Building Bazley's bound for ¹Σ⁺, ³Σ⁺ and ³Π in BeHeH⁵⁺ (line, R = 2 bohr)

Two electrons move in the continuum around fixed nuclei: Be, He and H lie on a line in that order, with spacing R, where R = 2. In atomic units Ĥ = h₁ + h₂ + 1/r₁₂, with h = −∇²/2 − 4/r_Be − 2/r_He − 1/r_H. Energies omit the nuclear repulsion, 2/2 + 8/2 + 4/4 = 6. The point group is C∞v, of whose rotations about the z axis only multiples of 45° are used to sort the states. In each of the sectors ¹Σ⁺ (totally symmetric), ³Σ⁺ and ³Π (transforming like x), the levels are E₀ ≤ E₁ ≤ …, with each multiplet counted once. Which configurations carry the lower bound on E₀?

Bounds are rounded outwards (lower ones down, upper ones up). Gaps and percentages come from the printed numbers.

The states of h below −1.05 are counted by the eigenvalues above 1 of its Birman–Schwinger kernel. Expanding that in 1950 Sturmians, with a bound on the rest, shows that eigenvalue number 34 is at most 0.981, so there are only 33: 11×σ + 7×π + 3×δ + φ. Gaussian orbitals |i⟩ approximate those, and 4×σ + 2×π more, marked °, allow for correlation. Bounds on their residuals prove h ≥ Σ eᵢ|i⟩⟨i| − 1.05(1 − P), where P projects on all 41. These are the main ones used below, with their radius about the centre of charge, their mean inverse distance from each kind of centre (which shows where they sit) and their e:

orbital | √⟨r²⟩ | ⟨1/r_Be⟩ | ⟨1/r_He⟩ | ⟨1/r_H⟩ | e
1σ | 1.21 | 4.00 | 0.50 | 0.25 | −9.256
2σ | 1.08 | 0.60 | 1.91 | 0.46 | −4.574
1π | 1.59 | 0.99 | 0.52 | 0.27 | −3.219
3σ | 1.38 | 0.96 | 0.97 | 0.41 | −3.209
4σ | 2.2 | 1.05 | 0.38 | 0.22 | −2.941
5σ | 2.6 | 0.35 | 0.72 | 0.99 | −2.427
2π | 1.9 | 0.55 | 0.69 | 0.39 | −2.339
6σ | 2.6 | 0.48 | 0.50 | 0.54 | −1.960
3π | 3.0 | 0.48 | 0.36 | 0.24 | −1.717
4π | 2.8 | 0.43 | 0.44 | 0.43 | −1.599
8σ | 3.7 | 0.50 | 0.27 | 0.18 | −1.550
7π | 4.7 | 0.30 | 0.26 | 0.22 | −1.073
13σ° | 2.1 | 2.13 | 0.94 | 0.27 | −0.633
8π° | 2.0 | 1.74 | 0.54 | 0.26 | −0.533
9π° | 2.5 | 0.80 | 0.80 | 0.30 | −0.244
15σ° | 1.8 | 3.28 | 0.87 | 0.29 | 0.110

Without repulsion a configuration has its bare energy, the sum of its e. A state with an electron outside P is only known to lie above −9.256 − 1.05 = −10.306, a ceiling on every bound from these orbitals. Bazley's projection restores part of the repulsion: by Cauchy–Schwarz, 1/r₁₂ is at least the operator that is (Q r₁₂ Q)⁻¹ on a set Q of configurations and 0 elsewhere, so that replacement lowers every level. A bound is set either by an eigenvalue of the matrix inside Q or by something left outside. Q starts from the lowest configuration. Each later step adds the lowest one outside if that holds the bound down, and otherwise the one that gains most at that step. The first few give a certificate: with their bare energies D on a diagonal and a rounded matrix M ≥ Q r₁₂ Q, completing squares in D + M⁻¹ − x leaves as many negative ones as there are eigenvalues below x. That is done with the exact M⁻¹ and shown rounded, without terms under 0.0005, and rounding M and x can leave it a little below the table's row for the same configurations. The conclusions use each table's last row, and not these short certificates.

¹Σ⁺ has 15·16/2 (σ⊗σ) + 9·10/2 (π⊗π) + 3·4/2 (δ⊗δ) + 1·2/2 (φ⊗φ) = 172 configurations. From above, 128 correlated Gaussians give −16.1653, which leaves 2.3467 to recover from bare (1σ)².

added to Q | its bare energy | bound set by | E₀ ≥ | recovered
(1σ)² | −9.256 − 9.256 = −18.512 | Q's matrix | −16.686 | 77.8%
1σ 4σ | −9.256 − 2.941 = −12.197 | Q's matrix | −16.652 | 79.3%
1σ 15σ° | −9.256 + 0.110 = −9.146 | Q's matrix | −16.620 | 80.6%
1σ 13σ° | −9.256 − 0.633 = −9.889 | Q's matrix | −16.593 | 81.8%
1σ 8σ | −9.256 − 1.550 = −10.806 | Q's matrix | −16.564 | 83.0%
1σ 3σ | −9.256 − 3.209 = −12.465 | Q's matrix | −16.545 | 83.8%
1σ 6σ | −9.256 − 1.960 = −11.216 | Q's matrix | −16.532 | 84.4%
all 172 |  | Q's matrix | −16.386 | 90.6%

For the first three, with x = −16.623:

rows of M | rows of M⁻¹, to four decimals | diagonal of D + M⁻¹ − x
0.548  −0.126  −0.107 | 1.9004  0.1848  0.1694 | 0.0114
−0.126  1.382  −0.094 | 0.1848  0.7451  0.0689 | 5.1711
−0.107  −0.094  1.303 | 0.1694  0.0689  0.7863 | 8.2633

The quadratic form is about 8.263(v₃ + 0.020v₁ + 0.008v₂)² + 5.171(v₂ + 0.035v₁)² + 0.0014v₁². Outside Q nothing is below 1σ 2σ at −13.830, so E₀ ≥ −16.623, against the table's −16.620.

³Σ⁺ has 15·14/2 (σ⊗σ) + 9·8/2 (π⊗π) + 3·2/2 (δ⊗δ) = 144 configurations. From above, 256 correlated Gaussians give −13.2702, which leaves 0.5598 to recover from bare 1σ 2σ.

added to Q | its bare energy | bound set by | E₀ ≥ | recovered
1σ 2σ | −9.256 − 4.574 = −13.830 | Q's matrix | −13.313 | 92.4%
1σ 3σ | −9.256 − 3.209 = −12.465 | Q's matrix | −13.297 | 95.2%
1σ 6σ | −9.256 − 1.960 = −11.216 | Q's matrix | −13.295 | 95.6%
2σ 3σ | −4.574 − 3.209 = −7.783 | Q's matrix | −13.293 | 95.9%
2σ 4σ | −4.574 − 2.941 = −7.515 | Q's matrix | −13.291 | 96.3%
2σ 13σ° | −4.574 − 0.633 = −5.207 | Q's matrix | −13.290 | 96.5%
1σ 5σ | −9.256 − 2.427 = −11.683 | Q's matrix | −13.289 | 96.6%
all 144 |  | Q's matrix | −13.278 | 98.6%

For the first three, with x = −13.295:

rows of M | rows of M⁻¹, to four decimals | diagonal of D + M⁻¹ − x
1.935  −0.406  −0.139 | 0.5500  0.1440  0.0419 | 0.0150
−0.406  1.643  −0.315 | 0.1440  0.6592  0.0784 | 1.4892
−0.139  −0.315  2.904 | 0.0419  0.0784  0.3549 | 2.4339

The quadratic form is about 2.434(v₃ + 0.017v₁ + 0.032v₂)² + 1.487(v₂ + 0.096v₁)² + 0.0006v₁². Outside Q nothing is below 1σ 4σ at −12.197, so E₀ ≥ −13.295.

³Π has 15·9 (σ⊗π) + 9·3 (π⊗δ) + 3·1 (δ⊗φ) = 165 configurations. From above, 256 correlated Gaussians give −11.6537, which leaves 0.8213 to recover from bare 1σ 1π.

added to Q | its bare energy | bound set by | E₀ ≥ | recovered
1σ 1π | −9.256 − 3.219 = −12.475 | Q's matrix | −11.734 | 90.2%
1σ 3π | −9.256 − 1.717 = −10.973 | Q's matrix | −11.722 | 91.7%
1σ 2π | −9.256 − 2.339 = −11.595 | Q's matrix | −11.717 | 92.3%
1σ 8π° | −9.256 − 0.533 = −9.789 | Q's matrix | −11.712 | 92.9%
1σ 4π | −9.256 − 1.599 = −10.855 | Q's matrix | −11.708 | 93.4%
1σ 7π | −9.256 − 1.073 = −10.329 | Q's matrix | −11.704 | 93.9%
1σ 9π° | −9.256 − 0.244 = −9.500 | Q's matrix | −11.698 | 94.6%
all 165 |  | Q's matrix | −11.672 | 97.8%

For the first three, with x = −11.718:

rows of M | rows of M⁻¹, to four decimals | diagonal of D + M⁻¹ − x
1.349  −0.295  −0.318 | 0.7809  0.0749  0.0983 | 0.0239
−0.295  2.703  0.283 | 0.0749  0.3820  −0.0365 | 1.1270
−0.318  0.283  2.310 | 0.0983  −0.0365  0.4509 | 0.5739

The quadratic form is about 1.127(v₂ + 0.066v₁ − 0.032v₃)² + 0.573(v₃ + 0.176v₁)² + 0.0011v₁². Outside Q nothing is below 1σ 4π at −10.855, so E₀ ≥ −11.718, against the table's −11.717.

Taking out of the full Q every configuration with an orbital of one symmetry lowers the bounds by:

orbitals | ¹Σ⁺ | ³Σ⁺ | ³Π
σ | 2.126 (to bare (1σ)²) | 0.552 (to bare 1σ 2σ) | 0.803 (to bare 1σ 1π)
π | 0.047 | 0.002 | 0.803 (to bare 1σ 1π)
δ | under 0.001 | under 0.001 | 0.003
φ | under 0.001 | unused | under 0.001

The full bounds took 48 s. In the vector that attains each (uncertified), the slack comes from the projected repulsion and from replacing h by e. Those two parts reach from the unrounded bound up to that vector's own true energy, and so need not add up to the gap to the Gaussians' upper bound. That gap is also given relative to the ionization energy (the ion's ground energy, from a separate trial function, less this level's upper bound: −9.253 + 16.165 = 6.912 for ¹Σ⁺, −9.253 + 13.270 = 4.017 for ³Σ⁺, −9.253 + 11.653 = 2.400 for ³Π).

sector | leading weights | true − projected repulsion | ⟨h₁ + h₂⟩ − bare | gap
¹Σ⁺ | (1σ)² 0.988, 1σ 4σ 0.0031, 1σ 3σ 0.0020 | 2.2631 − 2.0429 = 0.2202 | 0.0226 | 0.2207 (3.2%)
³Σ⁺ | 1σ 2σ 0.988, 1σ 3σ 0.010, 1σ 6σ 0.00039 | 0.5365 − 0.5350 = 0.0015 | 0.0066 | 0.0078 (0.19%)
³Π | 1σ 1π 0.931, 1σ 2π 0.052, 1σ 3π 0.010 | 0.7408 − 0.7268 = 0.0140 | 0.0112 | 0.0183 (0.76%)